Exactly solvable pieces for the spin-1 Heisenberg model on a partly diamond-decorated trellis lattice, J = (1, 1, 1, 1)

Spins 1 sit on the infinite trellis lattice with each bond of one kind replaced by a bonded pair of sites, each joined to both its ends. Its 2D cell has six sites (A1, A2, B1 to B4), and B1(−1,0) is B1 shifted by (−1,0) cells. Each cell's 13 bonds form four symmetry classes:
class 1, J₁ = 1: A1–B1, A1–B1(−1,0), A1–B2, A1–B2(−1,0), A2–B3, A2–B3(−1,0), A2–B4, A2–B4(−1,0) (making one-dimensional strands)
class 2, J₂ = 1: B1–B2, B3–B4 (making dimers)
class 3, J₃ = 1: A1–A2, A1–A2(1,0) (original bonds, making chains)
class 4, J₄ = 1: A1–A2(0,1) (original bonds, making dimers)
H = Σ J Sᵢ·Sⱼ counts each bond once, with ħ = 1. Bound the ground-state energy per site, e.

Decimal bounds are rounded outwards (lower ones down, upper ones up). Gaps and percentages come from the printed numbers.

Let cₖ be the mean of ⟨S·S⟩ over class k. The classes have 4/3, 1/3, 1/3 and 1/6 bonds per site, so e = (4/3)c₁ + (1/3)c₂ + (1/3)c₃ + (1/6)c₄. An operator inequality on a small piece, averaged over its symmetry copies, constrains c₁, c₂, c₃ and c₄ in any state. Minimizing e under such constraints gives a lower bound. A piece's sites are numbered as listed, and a sum of spins shares its letter with its quantum number.

Single bonds allow −2 ≤ c₁, c₂, c₃, c₄ ≤ 1, so e ≥ −13/3, with the optimum c = (−2, −2, −2, −2).

Stars.
(a) On the three-arm star {B1, A1, B2, A1(1,0)}, K = S₂+S₃+S₄ and T = S₁+K give S₁·K = (1/2)T(T+1) − (1/2)K(K+1) − 1, with minimum −4 at (K, T) = (3, 2) (next −3 at (2, 1), then −2 at (1, 0)). Its bonds 1–2, 1–4 (class 1) and 1–3 (class 2) give 2c₁ + c₂ ≥ −4, which the last optimum's −6 violates.
(b) On the seven-arm star {A1, A2, B1, B2, A2(1,0), A2(0,1), B1(−1,0), B2(−1,0)}, K = S₂+…+S₈ and T = S₁+K give S₁·K = (1/2)T(T+1) − (1/2)K(K+1) − 1, with minimum −8 at (K, T) = (7, 6) (next −7 at (6, 5), then −6 at (5, 4)). Its bonds 1–3, 1–4, 1–7, 1–8 (class 1), 1–2, 1–5 (class 3) and 1–6 (class 4) give 4c₁ + 2c₃ + c₄ ≥ −8, which the last optimum's −14 violates.
By (a) and (b), e = (1/3)(2c₁ + c₂) + (1/6)(4c₁ + 2c₃ + c₄) ≥ −4/3 − 4/3 = −8/3, now at c = (−5/4, −3/2, −1, −1).

Simplices.
(c) On the triangle {A1, B1, B2}, T = S₁+S₂+S₃ gives S₁·S₂ + S₁·S₃ + S₂·S₃ = (1/2)T(T+1) − 3, with minimum −3 at T = 0 (next −2 at 1, then 0 at 2). Its bonds 1–2, 1–3 (class 1) and 2–3 (class 2) give 2c₁ + c₂ ≥ −3, which the last optimum's −4 violates.
By (b) and (c), e = (1/6)(4c₁ + 2c₃ + c₄) + (1/3)(2c₁ + c₂) ≥ −4/3 − 1 = −7/3, now at c = (−5/4, −1/2, −1, −1).

Complete multipartite pieces gain nothing, as c = (−5/4, −1/2, −1, −1) still satisfies all 3 inequalities kept for these pieces, which aren't listed here.

Pieces with weighted inner bonds.
(d) On the 6-site piece {A1, A2(0,1), B1, B2, B1(−1,0), B2(−1,0)}, K = S₃+S₄, L = S₅+S₆, M = S₂+K+L and T = S₁+M give 2S₁·M + S₅·S₆ + S₃·S₄ = T(T+1) − M(M+1) + (1/2)L(L+1) + (1/2)K(K+1) − 6, with minimum −10 at (K, L, M, T) = (1, 1, 3, 2), (1, 2, 4, 3) and (2, 2, 5, 4) (next −9 at (0, 1, 2, 1) and (0, 2, 3, 2)), up to swapping like groups of sites. Its bonds 1–3, 1–4, 1–5, 1–6 (class 1), 3–4, 5–6 (class 2) and 1–2 (class 4), counted with their weights, give 8c₁ + 2c₂ + 2c₄ ≥ −10, which the last optimum's −13 violates.
(e) On the 7-site piece {A1, A2, A2(1,0), B1, B2, B1(−1,0), B2(−1,0)}, K = S₄+S₅, L = S₆+S₇, M = S₂+S₃+K+L and T = S₁+M give 2S₁·M + S₆·S₇ + S₄·S₅ = T(T+1) − M(M+1) + (1/2)L(L+1) + (1/2)K(K+1) − 6, with minimum −12 at (K, L, M, T) = (1, 1, 4, 3), (1, 2, 5, 4) and (2, 2, 6, 5) (next −11 at (0, 1, 3, 2) and (0, 2, 4, 3)), up to swapping like groups of sites. Its bonds 1–4, 1–5, 1–6, 1–7 (class 1), 4–5, 6–7 (class 2) and 1–2, 1–3 (class 3), counted with their weights, give 8c₁ + 2c₂ + 4c₃ ≥ −12, which the last optimum's −15 violates.
By (d) and (e), e = (1/12)(8c₁ + 2c₂ + 2c₄) + (1/12)(8c₁ + 2c₂ + 4c₃) ≥ −5/6 − 1 = −11/6, now at c = (−5/4, 1, −1, −1).

Trial states give upper bounds.
Put A2, B1 and B2 down and A1, B3 and B4 up in every cell. Then 8 of 8, 0 of 2, 2 of 2 and 1 of 1 bonds are antiparallel, so c = (−1, 1, −1, −1) and e ≤ −3/2 = −1.5.
On each antiparallel bond, with i up and j down, now apply exp(−2iθ SˣᵢSʸⱼ), and write s = sin θ, u = cos θ. These gates commute, and a partner of spin S shortens a site's mean spin by u^(2S). Summing 2S over a site's partners gives m = 14 (A1, A2) and 4 (B1, B2, B3, B4). With g = uᵐ⁻¹, a gated bond's ⟨S·S⟩ is multiplied by gᵢgⱼ + s(gᵢ + gⱼ), and any other's by u^(2S) for each partner that its ends don't share:
  c₁ = −u¹⁶ − su³ − su¹³
  c₂ = 1
  c₃ = −u²⁶ − 2su¹³
  c₄ = −u²⁶ − 2su¹³
At s = 0.1, c ≈ (−1.1149, 1, −1.0649, −1.0649) and e ≤ −1.6856.

Each row keeps the pieces above it, except in the last column. Gaps run from the exact fractions above to the −1.6856 of the gated state, relative to its magnitude.
pieces added | inequalities kept for these pieces (the strongest for each left side) | e ≥ | gap | e ≥ from these and single bonds
single bonds | 8 | −4.3334 | 157% | −4.3334
stars | 18 | −2.6667 | 58% | −2.6667
simplices | 1 | −2.3334 | 38% | −3.3334
complete multipartite pieces | 3 | −2.3334 | 38% | −3.3334
pieces with weighted inner bonds | 51 | −1.8334 | 8.8% | −1.8334
The last column also rests on:
  4c₁ ≥ −6, from equal weights on the square {A1, A1(1,0), B1, B2} (opposite corners first)
  4c₁ + 2c₃ ≥ −8, from equal weights on the complete bipartite graph of 2 + 3 sites {A1, A1(1,0), B1, B2, A2(1,0)}
  for simplices, e = (2/3)c₁ + (1/3)c₃ + (1/6)c₄ + (1/3)(2c₁ + c₂) ≥ −4/3 − 2/3 − 1/3 − 1 = −10/3
  for complete multipartite pieces, e = (1/3)c₂ + (1/6)c₄ + (1/6)(4c₁) + (1/6)(4c₁ + 2c₃) ≥ −2/3 − 1/3 − 1 − 4/3 = −10/3
Of the inequalities kept in all rows together, 66 aren't printed above, as no bound in the table needs them.

So −1.8334 ≤ e ≤ −1.6856. The gated state leaves slack 0.9510 in (d) and 0.8212 in (e). Multiplied by 1/12 and 1/12, that is 54% and 46% of the gap of 0.1478. With e ≤ −1.6856, single bonds and the lettered inequalities force −1.750 ≤ c₁ ≤ −0.028; −1.944 ≤ c₃ ≤ 0.444.